Two qubits with XY exchange, and two modes with bond and anisotropic coupling

With Pauli matrices X, Y, Z and untruncated oscillators a and b, in units of a's quantum,
H = 0.5(X₁X₂ + Y₁Y₂) + a†a + b†b + 0.3(X₁X₂ + Y₁Y₂)(a + a†) + [(0.3X₂ − 0.15iY₂)b† + h.c.].
Bound the ground energy E from below, by sums of squares and by constraints on the ground state's moments.

Bounds are rounded outwards (lower ones down, upper ones up). Gaps and percentages come from the printed numbers, unless stated otherwise.

H is real and commutes with Z₁Z₂(−1)^(b†b). A Ritz state with up to 8 quanta gives E ≤ −1.40341319, which is S ≈ 0.403 below the uncoupled level at −1.000. Dropping the squares A†A with A = 0.3(X₁X₂ + Y₁Y₂) + a and A†A with A = 0.3X₂ − 0.15iY₂ + b leaves −0.2925 − 0.09Z₂ + 0.5(X₁X₂ + Y₁Y₂) + 0.18Z₁Z₂, so E ≥ −1.4766, a gap of 0.18 S.

Any other squares A†A may be dropped too, if what remains acts on the qubits alone. Letting A combine a, a†, b, b† and qubit operators of the same symmetry gives −1.4093, closing 92% of that gap. Further terms in A, the best pair first, with the runners-up in brackets:
iZ₁Y₂b and iZ₁Y₂b†: −1.4063, 96% closed (in their place, the pair with iZ₁Y₂a would reach about −1.4063 and that with iY₁Z₂b −1.4063).
Y₁Y₂a and Y₁Y₂a†: −1.4045, 99% closed (in their place, the pair with Z₁Z₂a would reach about −1.4047 and that with X₂b −1.4049).
X₂b and X₂b†: −1.40353, 99.8% closed (in their place, the pair with X₁b would reach about −1.40375 and that with Z₁X₂b −1.40401).

Pruned and rounded, such a certificate is H = R + Σ Qᵢⱼvᵢ†vⱼ, with Q positive semidefinite and given by its lower triangle:
v = (Z₁, X₁X₂, iY₁X₂, Y₁Y₂, Z₁Z₂, a, a†, iZ₁Y₂b, iZ₁Y₂b†),
Q = [0.21; 0.077, 0.382; 0.2, 0.072, 0.197; −0.004, 0.087, −0.005, 0.092; −0.067, −0.299, −0.072, 0, 0.33; 0.003, 0.307, −0.005, 0.3, −0.013, 0.998; −0.003, −0.007, −0.005, 0, 0.013, 0, 0.002; 0.104, −0.068, 0.044, −0.012, 0.221, 0.002, 0.034, 0.973; −0.046, −0.068, −0.044, 0.012, 0.079, 0.034, 0.002, 0, 0.027].
Expanding reproduces H's terms with oscillators, for example:
X₂b: 0.221 + 0.079 = 0.3
iY₂b: 0.104 + 0.046 = 0.15
X₁X₂a: 0.307 − 0.007 = 0.3
Y₁Y₂a: 0.3
a†a: 0.998 + 0.002 = 1
b†b: 0.973 + 0.027 = 1
Z₁a: 0.003 − 0.003 = 0
X₁b: 0.012 − 0.012 = 0
iY₁X₂a: 0.005 − 0.005 = 0
Z₁Z₂a: −0.013 + 0.013 = 0
What remains is R = −1.24 + 0.144(Z₁ + Z₂) + 0.1X₁X₂ − 0.098Y₁Y₂ + 0.174Z₁Z₂, whose lowest eigenvalue gives E ≥ −1.416. This short version closes 83% of the first gap.

Allowing every A that is linear in the oscillators is the same as minimizing ⟨H⟩ over moments of degree 2 with all ⟨A†A⟩ ≥ 0, and gives −1.403428. An eigenstate also has ⟨[H, O]⟩ = 0, which that optimum violates. Of the most violated cases, these four gain most, with shares from unrounded bounds:
[H, Z₂a] = −0.3i(X₁Y₂ − Y₁X₂) − Z₂a − i(X₁Y₂a − Y₁X₂a) − 0.3(X₂ab − X₂b†a) − 0.6i(Y₂ab + Y₂b†a) − 0.6i(X₁Y₂a² + X₁Y₂a†a − Y₁X₂a² − Y₁X₂a†a) has the mean −5.6e-4. Imposed alone, it closes under 1% of what is left.
[H, Z₁a] = 0.3i(X₁Y₂ − Y₁X₂) − Z₁a + i(X₁Y₂a − Y₁X₂a) + 0.6i(X₁Y₂a² + X₁Y₂a†a − Y₁X₂a² − Y₁X₂a†a) has the mean 4.7e-4. Imposed alone, it closes under 1% of what is left.
[H, iY₁Z₂b] = 0.15iY₁X₂ + 0.3Y₁Y₂ − X₂b − iY₁Z₂b − 0.6(X₂ab + X₂a†b) − 0.3i(Y₁X₂b² − Y₁X₂b†b) + 0.6(Y₁Y₂b² + Y₁Y₂b†b) has the mean −3.4e-4. Imposed alone, it closes under 1% of what is left.
[H, iY₁X₂a] = −0.3(Z₁ − Z₂) − Z₁a + Z₂a − iY₁X₂a − 0.6(Z₁a² + Z₁a†a − Z₂a² − Z₂a†a) + 0.3i(Y₁Z₂ab − Y₁Z₂b†a) has the mean 5.7e-4. Imposed alone, it closes under 1% of what is left.
A ground state has ⟨O†[H, O]⟩ ≥ 0 as well, since O cannot lower its energy. The cases that limit the fourth moments are
O = a²: ⟨0.6(X₁X₂a†²a + Y₁Y₂a†²a) + 2a†²a²⟩ ≤ 0.
O = ab: ⟨0.3X₂a†b†a − 0.15iY₂a†b†a + 0.3(X₁X₂a†b†b + Y₁Y₂a†b†b) + 2a†b†ab⟩ ≤ 0.
O = b²: ⟨0.6X₂b†²b − 0.3iY₂b†²b + 2b†²b²⟩ ≤ 0.

In the table O runs over the products whose commutator fits the degree, and ⟨Oᵢ†[H, Oⱼ]⟩ is a positive matrix.
constraints | moments | lower bound | gap/S | time
degree 2: squares | 65 | −1.403428 | 3.7e-5 | 20 ms
and [H, O] | 65 | −1.4034228 | 2.4e-5 | 30 ms
and O†[H, O] | 65 | −1.4034228 | 2.4e-5 | 40 ms
degree 4: squares alone | 291 | −1.403428 | 3.7e-5 | 0.2 s
and O†[H, O] for O = a², ab, b² | 291 | −1.40341329 | 2.5e-7 | 0.2 s
and [H, O] | 291 | −1.40341326 | 1.7e-7 | 0.3 s
and O†[H, O] | 291 | −1.40341321* | 5.0e-8 | 0.5 s
*Proved, but the solver was too inaccurate to tell whether these constraints give more.
Squares of degree 4 alone gain nothing, as their quartic terms cannot cancel. The solver's residuals are bounded with the ground state's ‖aᵏψ‖ ≤ 0.6ᵏ and ‖bᵏψ‖ ≤ 0.45ᵏ, which follow from taking those powers for O. Maximizing ⟨H⟩ under the last row's constraints gives E ≤ −1.4034132 with no trial state, which beats the Ritz bound that the gaps are taken from.

With ⟨H⟩ held below the Ritz bound, the sixth row encloses these moments of the equal mixture of ground states:
moment | first row's optimum (uncertified) | proved
⟨X₁X₂⟩ | −0.993 | [−0.9933, −0.9932]
⟨Y₁Y₂⟩ | −0.972 | [−0.9721, −0.9720]
⟨X₂b⟩ | −0.119 | [−0.1187, −0.1186]
⟨iY₂b⟩ | −0.055 | [−0.0554, −0.0553]
⟨X₁X₂a⟩ | −0.587 | [−0.5869, −0.5868]
⟨Y₁Y₂a⟩ | −0.578 | [−0.5780, −0.5779]
⟨a²⟩ | 0.349 | [0.3494, 0.3495]
⟨a†a⟩ | 0.348 | [0.3481, 0.3482]
⟨b†b⟩ | 0.018 | [0.0177, 0.0178]